Bounds on ground-state correlations in the ionic Hubbard model on a chain with triangles and five sites per cell at n = 1

Spin-½ electrons move on an infinite one-dimensional lattice with sites A, B, C, D and E in each cell. Each cell's bonds, with the far end's cell offset in brackets, are of three types:
  α: A–B, A–D, B–D
  β: A–E, B–E, D–E, C–A(1), C–B(1), C–D(1)
  γ: C–E
Each site has four bonds.

  H = −Σ_bonds t T_ij + Σ_sites [U d_i + ε n_i],

with T_ij = Σ_σ (c†_iσ c_jσ + h.c.), n_i = n_i↑ + n_i↓ and d_i = n_i↑ n_i↓. Here t = 1 and U = 8; ε = −3 on A, B and D; ε = 3 on C and E. There is n = 1 electron per site, and e is the ground-state energy per site. What can be proved about ⟨n(A0)⟩ and ⟨d(A0)⟩ and about other local means, in any ground state averaged over the translations and point symmetries of H? Sites are named by position, so B1 is site B of cell 1.

Bounds and proved ranges are rounded outwards (lower ends down, upper ends up). Percentages and ratios come from the printed numbers.

Averaging also over spin rotations changes none of the means bounded here. The state's expectation values (moments) have the given density, and obey four more kinds of constraint. Minimizing and maximizing a mean over all symmetric moments that do so is a semidefinite program, whose dual certifies the range.

Positivity: ⟨O†O⟩ ≥ 0 for every O on one bond, and for all linear combinations of the following. Operators are taken from windows: those of radius 0 to 3, counted in bonds, around the sites A0 E0 hold 2, 6, 10 and 14 sites. The largest supplies c_i; b_i. That of radius 1 supplies S_i; {n_i, n_i²}; c_i c_i; c†_i c_j; c_i c_j; ñ_i c_j; S_i c_j; c†_i c_j c_j. Here a pair i, j is a bond; ñ_i = n_i − 1; b_iσ = (2n_i,−σ − 1)c_iσ; S is the spin. Adjoints and all spin components are included. Positivity is also imposed for all O on the sites A0 B0 C0 E0. These involve 839 moments and give e ≥ −1.3288.

Energy: a ground state lies below every trial state. Uncorrelated sites, filled at random so as to minimize just the on-site terms, have energy −0.6. A Hartree–Fock state in a doubled cell (local spins up to 0.41, hardly any net spin) gives e ≤ −1.2256. Matrix-product states of bond dimension 16, 40 and 100 give e ≤ −1.2884, −1.2902 and −1.2907. So the moments' energy is held below −1.2907.

Stationarity: ⟨[H, O]⟩ = 0 for every number-conserving O. A search among O of low degree gave 38 independent equations with no new moments, raising the bound to −1.3244. Of five simple examples, the three most violated without stationarity follow. We write P_ij = c†_i↑ c†_i↓ c_j↓ c_j↑ + h.c., X_ij = Σ_σ (c†_iσ c_jσ + h.c.) n_i,−σ, Y_ij = Σ_σ (c†_iσ c_jσ + h.c.)(n_i,−σ − n_j,−σ)², S_ij = ½ c†_i σ c_j + h.c. (σ being the Pauli matrices) and R_kij = c†_k↑ c†_k↓ (c_i↓ c_j↑ + c_j↓ c_i↑) + h.c.
O = Σ_σ c†_iσ c_jσ − h.c., with i = E1, j = A1, gives after merging equivalent terms
  −2⟨n(A1)⟩ + 2⟨n(C1)⟩ − 2⟨T(A1,B1)⟩ − ⟨T(A1,C1)⟩ + 8⟨T(A1,E1)⟩ − 8⟨X(A1,E1)⟩ + 8⟨X(E1,A1)⟩ + ⟨T(C0,E1)⟩ = 0.
From the best trial state's unrounded means these terms are about −2.3258, 1.5113, −0.6517, −0.0138, 4.5323, −3.5769, 0.9249 and −0.4011, with sum −0.0008. Without stationarity, the moments found at the lowest and highest ⟨n(A0)⟩ make it 1.16 and −0.84.
O = Σ_σ n_i,−σ c†_iσ c_jσ − h.c., with i = A1, j = E1, gives after merging equivalent terms
  4⟨d(A1)⟩ + 2⟨X(A1,B1)⟩ + ⟨X(A1,C1)⟩ − ⟨n(A1) n(E1)⟩ + 4⟨S(A1)·S(E1)⟩ + 2⟨P(A1,E1)⟩ − 2⟨X(A1,E1)⟩ − 4⟨X(E1,A1)⟩ + 4⟨Y(A1,E1)⟩ − ⟨n(A1) T(B1,E1)⟩ + 4⟨S(A1)·S(B1,E1)⟩ + 2⟨R(A1,B1,E1)⟩ − 0.5⟨n(A1) T(C0,E1)⟩ + 2⟨S(A1)·S(C0,E1)⟩ + ⟨R(A1,C0,E1)⟩ = 0.
Without stationarity, the moments found at the lowest and highest ⟨n(A0)⟩ make it −0.82 and 0.69.
O = Σ_σ n_i,−σ c†_iσ c_jσ − h.c., with i = E1, j = A1, gives after merging equivalent terms
  4⟨d(C1)⟩ − ⟨n(A1) n(E1)⟩ + 4⟨S(A1)·S(E1)⟩ + 2⟨P(A1,E1)⟩ − 4⟨X(A1,E1)⟩ + 12⟨X(E1,A1)⟩ + 4⟨Y(A1,E1)⟩ + ⟨X(C0,E1)⟩ − ⟨n(E1) T(A1,B1)⟩ + 4⟨S(E1)·S(A1,B1)⟩ + 2⟨R(E1,A1,B1)⟩ − 0.5⟨n(E1) T(A1,C1)⟩ + 2⟨S(E1)·S(A1,C1)⟩ + ⟨R(E1,A1,C1)⟩ = 0.
From the best trial state's unrounded means these terms are about 0.0727, −0.8376, −0.9828, 0.0488, −1.7884, 1.3873, 2.0754, −0.0060, −0.1640, 0.1674, 0.0977, 0.0291, −0.1546 and 0.0542, with sum −0.0008. Without stationarity, the moments found at the lowest and highest ⟨n(A0)⟩ make it 0.25 and −0.21.

Stability: the state is a ground state of H − μN for some chemical potential μ, so ⟨O†[H − μN, O]⟩ ≥ 0. This is imposed for linear combinations of one-site operators from the window of radius 1. Since μ is unknown, they have to conserve N. For Hermitian O it is the sum rule ⟨[O, [H, O]]⟩ ≥ 0:
  O = d(A0) gives 2⟨X(A0,B0)⟩ + 2⟨X(A0,E0)⟩ ≥ 0;
  O = n(A0) gives 2⟨T(A0,B0)⟩ + 2⟨T(A0,E0)⟩ ≥ 0.

The table has the proved ranges as constraints are added, and then as some are weakened again.
constraints | ⟨n(A0)⟩ | ⟨d(A0)⟩ | seconds
single bonds and energy | 0.769 to 1.601 | 0.001 to 0.664 | 0.1
positivity and energy | 1.103 to 1.236 | 0.114 to 0.242 | 11
+ stationarity | 1.139 to 1.210 | 0.151 to 0.218 | 10
+ stability | 1.139 to 1.210 | 0.151 to 0.218 | 9
all four, with the mean-field ceiling −1.2256 | 1.102 to 1.254 | 0.120 to 0.262 | 8
no energy ceiling | 0.512 to 1.523 | 0.000 to 0.687 | 9
no energy ceiling and no stability | 0.344 to 1.584 | 0.000 to 0.717 | 9
For ⟨n(A0)⟩, stationarity narrows the range by 47%. With no ceiling it is 14 times as wide, and there stability cuts 18% of the range. For ⟨d(A0)⟩, stationarity narrows the range by 48%. With no ceiling it is 10 times as wide.

With all constraints, the proved ranges are these, beside uncertified values.
mean | bonds apart | proved range | best trial state | mean field
⟨n(A0)⟩ | 0 | 1.139 to 1.210 | 1.163 | 1.163
⟨n(C0)⟩ | 0 | 0.685 to 0.791 | 0.756 | 0.756
⟨d(A0)⟩ | 0 | 0.151 to 0.218 | 0.171 | 0.172
⟨d(C0)⟩ | 0 | 0.010 to 0.037 | 0.018 | 0.025
⟨T(A0,E0)⟩ | 1 | 0.503 to 0.602 | 0.567 | 0.552
⟨T(A0,B0)⟩ | 1 | 0.257 to 0.412 | 0.326 | 0.325
⟨T(C0,E0)⟩ | 1 | 0.347 to 0.958 | 0.539 | 0.436
⟨T(C0,E1)⟩ | 2 | −0.584 to 0.019 | −0.401 | −0.470
⟨T(A0,C0)⟩ | 2 | −0.141 to 0.113 | 0.014 | 0.035
⟨S(A0)·S(E0)⟩ | 1 | −0.283 to −0.022 | −0.246 | −0.167
⟨S(C0)·S(E0)⟩ | 1 | −0.342 to 0.102 | −0.127 | −0.136
⟨S(A0)·S(B0)⟩ | 1 | −0.059 to 0.170 | 0.161 | 0.160
⟨S(A0)·S(C0)⟩ | 2 | −0.309 to 0.162 | 0.089 | 0.140
⟨n(C0) n(E0)⟩ | 1 | 0.350 to 0.621 | 0.541 | 0.548
⟨n(A0) n(E0)⟩ | 1 | 0.780 to 0.867 | 0.838 | 0.833
⟨n(A0) n(B0)⟩ | 1 | 1.272 to 1.439 | 1.322 | 1.321

The sign of the spin correlation is antiferromagnetic for ⟨S(A0)·S(E0)⟩, and left open for ⟨S(C0)·S(E0)⟩, ⟨S(A0)·S(B0)⟩ and ⟨S(A0)·S(C0)⟩. The ranges prove, for instance, ⟨n(A0)⟩ > ⟨n(C0)⟩, ⟨d(A0)⟩ > ⟨d(C0)⟩, ⟨T(A0,E0)⟩ > ⟨T(A0,B0)⟩ and ⟨n(A0) n(E0)⟩ > ⟨n(C0) n(E0)⟩. They exclude none of the mean-field values. The energy itself is known to 4.9% of the 0.6907 gained over the uncorrelated sites: −1.3244 ≤ e ≤ −1.2907.